Two bosons in a quartic double well, in one dimension

Two bosons (ħ = m = 1) move in the continuum on the whole line, in the potential v(x) = 0.05x⁴ − 0.3x² + 0.05x. They have the softened dipolar repulsion w(r) = 1/(r² + 1)^(3/2). E is the lowest level, and E′ the second level.

Bounds, including those on v, orbital energies and Onsager's cost, are rounded outwards (lower ones down, upper ones up). Gaps come from the printed numbers.

Cutting the line at ±5 with Neumann conditions can only lower E, and v ≥ 23.500 outside. With one or two particles out there, their repulsion dropped and the rest bounded as below, the energy is at least −0.112 + 23.500 = 23.388 or 2 × 23.500 = 47.000. So a lower bound for |x| < 5 holds on the whole line, up to 23.388.

Inside the cuts, orbitals 1 to 4 have energies of at least −0.112, 0.170, 0.847, 1.606. Dropping w gives E ≥ −2 × 0.112 = −0.224.

Onsager: w is positive definite, so the two particles with countercharges 0.7 and 0.6 at −1.5 and 1 have energy ≥ 0, self-terms included. In place of their repulsion, v gains 0.7w(|x + 1.5|) + 0.6w(|x − 1|), at a cost of ½(2 + 0.7² + 0.6²)w(0) + 0.42w(2.5) ≤ 1.447. The new levels inside the cuts give E ≥ 2 × 0.364 − 1.447 = −0.719, worse than dropping w.

A preliminary trial state gives E ≤ 0.05. Bazley's inequality w ≥ P[P(w + c)⁻¹P]⁻¹P − c holds for any projection P and shift c > 0. If P keeps the orbital products with energy under the cutoff 0.05 + c, all others stay at or above 0.05, and a finite matrix gives the bound. For the orbitals (1,1) alone, ⟨w⟩ ≈ 0.389 would become 1/1.002 − 0.7 ≈ 0.298 at c = 0.7. The cutoff 0.75 keeps (1,1), (1,2), (1,3) and (2,2), where 1/(w + 0.7) ≈ [[1.002, −0.099, 0.086, −0.176], [−0.099, 0.944, −0.098, 0.098], [0.086, −0.098, 0.981, −0.141], [−0.176, 0.098, −0.141, 1.051]]. From unrounded entries and orbital energies, H becomes [[0.117, 0.087, −0.059, 0.158], [0.087, 0.445, 0.090, −0.074], [−0.059, 0.090, 1.087, 0.123], [0.158, −0.074, 0.123, 0.643]], which gives 0.033. The final trial state's main configurations in the first eight orbitals have these uncertified weights.
orbitals | energy | in that matrix's lowest state | in the final trial state
(1,1) | −2 × 0.112 = −0.224 | 0.8311 | 0.8038
(2,2) | 2 × 0.170 = 0.340 | 0.0849 | 0.0976
(1,2) | −0.112 + 0.170 = 0.058 | 0.0723 | 0.0806
(1,3) | −0.112 + 0.847 = 0.735 | 0.0117 | 0.0144
(3,3) | 2 × 0.847 = 1.694 | left out | 0.0019
(2,3) | 0.170 + 0.847 = 1.017 | left out | 0.0006
(2,4) | 0.170 + 1.606 = 1.776 | left out | 0.0006
all others | – | under 0.0005 | 0.0005

Rayleigh–Ritz with walls at ±5 gives upper bounds, and gaps are relative to w's effect, 0.266.
c | cutoff | Neumann states | lower | upper | gap | time
0.7 | 0.75 | 4 | 0.033 | 0.050 | 6.4% | 20 ms
3 | 3.05 | 11 | 0.0418 | 0.0434 | 0.60% | 20 ms
7 | 7.05 | 30 | 0.042187 | 0.042256 | 0.026% | 20 ms
15 | 15.05 | 74 | 0.0422088 | 0.0422150 | 0.0023% | 30 ms
So 0.0422088 ≤ E ≤ 0.0422150. The trial state has ⟨w⟩ ≈ 0.166 and largest natural occupations 1.755, 0.239, 0.005, under 0.001.

The same method encloses the other states.
state | bound without w (inside the cuts) | main orbitals and weight | lower | upper | minus E
second level | 0.058 | (1,2), 80% | 0.4769742 | 0.4769768 | [0.4347592, 0.4347680]
third level | 0.340 | (2,2), 80% | 0.7063138 | 0.7063163 | [0.6640988, 0.6641075]

Other repulsions give:
w | E | E′ − E
0.1/(r² + 1)^(3/2) | [−0.18532, −0.18531] | [0.28953, 0.28955]
0.25/(r² + 1)^(3/2) | [−0.13407, −0.13405] | [0.30433, 0.30436]
0.5/(r² + 1)^(3/2) | [−0.06181, −0.06180] | [0.33865, 0.33867]
1.5/(r² + 1)^(3/2) | [0.11168, 0.11169] | [0.54168, 0.54170]